Density-matrix bounds for HCP⁺ as P–C–H bends, (5e, 5o)

The model geometry is linear, with these bond lengths in Å: C–P 1.60; C–H 1.10. From there the angle P–C–H is set to θ = 90°, 105°, 120°, 135°, 150°, 165° and 180°. At each point H is the Coulomb Hamiltonian of 5 electrons in the 5 natural orbitals of a ²A″ CASSCF/cc-pVDZ solution, with 8 inner orbitals (7 a′, 1 a″) kept full. This finite model is defined by its integrals in double precision, and its lower bounds say nothing about the continuum.

Orbitals at 165° (Cs labels; main atomic weights):
1 (a′): on P; P 3s 66%, P 3p 27%
2 (a′): in-plane π(C–P); C 2p 50%, P 3p 47%
3 (a″): π(C–P); C 2p 55%, P 3p 43%
4 (a′): in-plane π*(C–P); P 3p 51%, C 2p 46%
5 (a″): π*(C–P); P 3p 53%, C 2p 38%

E(θ) is H's lowest doublet eigenvalue, in millihartree (mEh) from −378.779 hartree. The correlation energy will mean its depth below Φ, the high-spin determinant of these orbitals with most weight in that state. How do the lower bounds hold up along this path, and what do they prove about its shape?

Energy bounds are rounded outwards (lower ones down, upper ones up). The gaps and percentages that follow come from the printed numbers.

⟨H⟩ is linear in the one- and two-electron density matrices (the moments), so its minimum under conditions that every state obeys is a lower bound, here certified in interval arithmetic. The minimizing moments are called the optimum. With annihilators a, occupations n = a†a and their total N, ⟨B†B⟩ ≥ 0 for any linear combination B of monomials aa (D), a†a† (Q) or a†a (G). For aaa (T1) or a†aa (T2), the three-electron terms cancel in ⟨B†B + BB†⟩ ≥ 0. With S_z = S = 1/2, the sum rules are ⟨X(N↑ − 3)⟩ = ⟨X(N↓ − 2)⟩ = ⟨XS₊⟩ = 0 for X = 1 or a†a.

Full CI gives the trial state Ψ (²A″), which is numerically exact, so the gaps below are the lower bounds' own slack.
θ | natural occupations | weight of Φ | correlation energy | E ≤
90° | 1.97 1.87 0.98 0.13 0.05 | 0.91 | 63.6 | 20.758
105° | 1.97 1.85 0.99 0.15 0.05 | 0.90 | 68.2 | −6.382
120° | 1.96 1.86 0.99 0.14 0.05 | 0.90 | 67.5 | −27.782
135° | 1.96 1.87 0.99 0.13 0.05 | 0.91 | 64.8 | −43.215
150° | 1.96 1.89 0.99 0.11 0.05 | 0.92 | 61.7 | −53.256
165° | 1.96 1.90 0.99 0.10 0.05 | 0.92 | 59.1 | −58.633
180° | 1.96 1.90 0.99 0.10 0.05 | 0.92 | 58.0 | −60.230

Lower bounds, with each gap as a share of the correlation energy:
θ | DQ | DQG | DQG+T1 | DQG+T1+T2
90° | −155.8 (278%) | 9.42 (18%) | 17.53 (5.1%) | 20.414 (0.54%)
105° | −189.1 (268%) | −16.35 (15%) | −8.56 (3.2%) | −6.523 (0.21%)
120° | −207.2 (266%) | −36.09 (12%) | −29.422 (2.4%) | −27.855 (0.11%)
135° | −217.2 (268%) | −50.68 (12%) | −44.712 (2.3%) | −43.269 (0.083%)
150° | −222.2 (274%) | −60.40 (12%) | −54.727 (2.4%) | −53.306 (0.081%)
165° | −224.4 (280%) | −65.95 (12%) | −60.193 (2.6%) | −58.693 (0.10%)
180° | −225.1 (284%) | −67.95 (13%) | −62.034 (3.1%) | −60.327 (0.17%)
mean seconds | 0.03 | 0.05 | 0.09 | 0.5

Next is the DQG optimum, uncertified. An eigenvalue is the least value of a condition's mean square over B with coefficients of norm 1 (– if above −10⁻⁵). At 90°, 105°, 120°, 165° and 180° another doublet is so close that the optimum may resemble a mixture of states.
θ | DQG gap | largest difference from Ψ's occupations | T1 eigenvalue | T2 eigenvalue | gap closed by T1
90° | 11.338 | 0.41 | −0.019 | −0.030 | 72%
105° | 9.968 | 0.29 | −0.023 | −0.032 | 78%
120° | 8.308 | 0.17 | −0.023 | −0.031 | 80%
135° | 7.465 | 0.12 | −0.022 | −0.028 | 80%
150° | 7.144 | 0.12 | −0.020 | −0.028 | 79%
165° | 7.317 | 0.17 | −0.021 | −0.028 | 79%
180° | 7.72 | 0.24 | −0.021 | −0.028 | 77%

At 90°, where the DQG gap is largest in mEh, Ψ has the leading weights |22100⟩ 0.908, |20120⟩ 0.044, |21011⟩ 0.024 (digits are occupations of that point's natural orbitals, in order). The DQG optimum violates T1, for example on orbitals 1 [on P], 2 [in-plane π(C–P)] and 4 [in-plane π*(C–P)]. Take B₁ = a₂↓a₂↑a₁↑ and B₂ = a₄↓a₄↑a₁↑ (braces are anticommutators).
rounded mean of | Ψ | DQG
{B₁†, B₁} = n₁↑n₂↑n₂↓ + (1−n₁↑)(1−n₂↑)(1−n₂↓) = 1 − n₁↑ − n₂↑ − n₂↓ + n₁↑n₂↑ + n₁↑n₂↓ + n₂↑n₂↓ | 0.909 | 0.528
{B₂†, B₂} = n₁↑n₄↑n₄↓ + (1−n₁↑)(1−n₄↑)(1−n₄↓) | 0.056 | 0.025
{B₁†, B₂} = [n₁↑ + (1−n₁↑)]a†₂↑a†₂↓a₄↓a₄↑ = a†₂↑a†₂↓a₄↓a₄↑ | −0.202 | −0.132
In the last column the cross term's size exceeds the Cauchy–Schwarz limit √(0.528×0.025) = 0.115. For B = B₁ + 4B₂, ⟨B†B + BB†⟩ = 0.528 + 16×0.025 − 8×0.132 = −0.128, against 0.189 in Ψ. Alone, this 2×2 block gives E ≥ 9.56, closing 1.2% of the gap.

That optimum also violates T2, for example on orbitals 2 [in-plane π(C–P)], 3 [π(C–P)] and 5 [π*(C–P)]. Take B₁ = a†₃↓a₃↑a₂↑ and B₂ = a†₂↓a₅↑a₃↑.
rounded mean of | Ψ | DQG
{B₁†, B₁} = n₂↑n₃↑(1−n₃↓) + (1−n₂↑)(1−n₃↑)n₃↓ = n₃↓ + n₂↑n₃↑ − n₂↑n₃↓ − n₃↑n₃↓ | 0.916 | 0.496
{B₂†, B₂} = (1−n₂↓)n₃↑n₅↑ + n₂↓(1−n₃↑)(1−n₅↑) | 0.007 | 0.000
{B₁†, B₂} = −[n₃↑ + (1−n₃↑)]a†₂↑a†₂↓a₅↑a₃↓ = −a†₂↑a†₂↓a₅↑a₃↓ | −0.055 | −0.051
In the last column B₂ has a mean square of about zero, which by Cauchy–Schwarz leaves no room for such a cross term. For B = B₁ + 6B₂, ⟨B†B + BB†⟩ = 0.496 + 36×0.000 − 12×0.051 = −0.116, against 0.508 in Ψ. Alone, this 2×2 block gives E ≥ 9.46, closing 0.4% of the gap.

At 165°, Ψ has the leading weights |22100⟩ 0.921, |20120⟩ 0.038, |21011⟩ 0.019. The DQG optimum violates T1, for example on orbitals 1 [on P], 3 [π(C–P)] and 5 [π*(C–P)]. For B = a₅↑a₃↓a₁↓, {B†, B} = n₁↓n₃↓n₅↑ + (1−n₁↓)(1−n₃↓)(1−n₅↑) = 1 − n₁↓ − n₃↓ − n₅↑ + n₁↓n₃↓ + n₁↓n₅↑ + n₃↓n₅↑ has the mean 0.003 in Ψ, but −0.011 in that optimum. Alone, this inequality gives E ≥ −65.65, closing 4.1% of the gap.

That optimum also violates T2, for example on orbitals 2 [in-plane π(C–P)], 3 [π(C–P)], 4 [in-plane π*(C–P)] and 5 [π*(C–P)]. Take B₁ = a†₃↑a₂↓a₂↑ and B₂ = a†₅↑a₄↑a₂↓.
rounded mean of | Ψ | DQG
{B₁†, B₁} = n₂↑n₂↓(1−n₃↑) + (1−n₂↑)(1−n₂↓)n₃↑ = n₃↑ + n₂↑n₂↓ − n₂↑n₃↑ − n₂↓n₃↑ | 0.040 | 0.049
{B₂†, B₂} = n₂↓n₄↑(1−n₅↑) + (1−n₂↓)(1−n₄↑)n₅↑ | 0.015 | 0.000
{B₁†, B₂} = −[n₂↓ + (1−n₂↓)]a†₂↑a†₅↑a₄↑a₃↑ = −a†₂↑a†₅↑a₄↑a₃↑ | 0.021 | 0.028
In the last column B₂ has a mean square of about zero, which by Cauchy–Schwarz leaves no room for such a cross term. For B = B₁ − 2B₂, ⟨B†B + BB†⟩ = 0.049 + 4×0.000 − 4×0.028 = −0.063, against 0.016 in Ψ. Alone, this 2×2 block gives E ≥ −65.78, closing 2.3% of the gap.

At 180°, Ψ has the leading weights |22100⟩ 0.923, |20120⟩ 0.036, |21011⟩ 0.020. The DQG optimum violates T1, for example on orbitals 1 [on P], 3 [π(C–P)] and 5 [π*(C–P)]. For B = a₅↑a₃↓a₁↓, {B†, B} = n₁↓n₃↓n₅↑ + (1−n₁↓)(1−n₃↓)(1−n₅↑) = 1 − n₁↓ − n₃↓ − n₅↑ + n₁↓n₃↓ + n₁↓n₅↑ + n₃↓n₅↑ has the mean 0.003 in Ψ, but −0.011 in that optimum. Alone, this inequality, the better of two tried, gives E ≥ −67.66, closing 3.8% of the gap.

One point's lower bound and another's upper bound enclose E(90°) − E(180°), which the trial energies put at 80.988.
conditions | at least | at most | width over that
DQG | 9.42 − (−60.230) = 69.65 | 20.758 − (−67.95) = 88.708 | 24%
DQG+T1 | 17.53 − (−60.230) = 77.76 | 20.758 − (−62.034) = 82.792 | 6.2%
DQG+T1+T2 | 20.414 − (−60.230) = 80.644 | 20.758 − (−60.327) = 81.085 | 0.54%
DQG+T1 proves that 180° is the lowest of these points in this orbital space, whereas DQG cannot rule out 150° or 165°.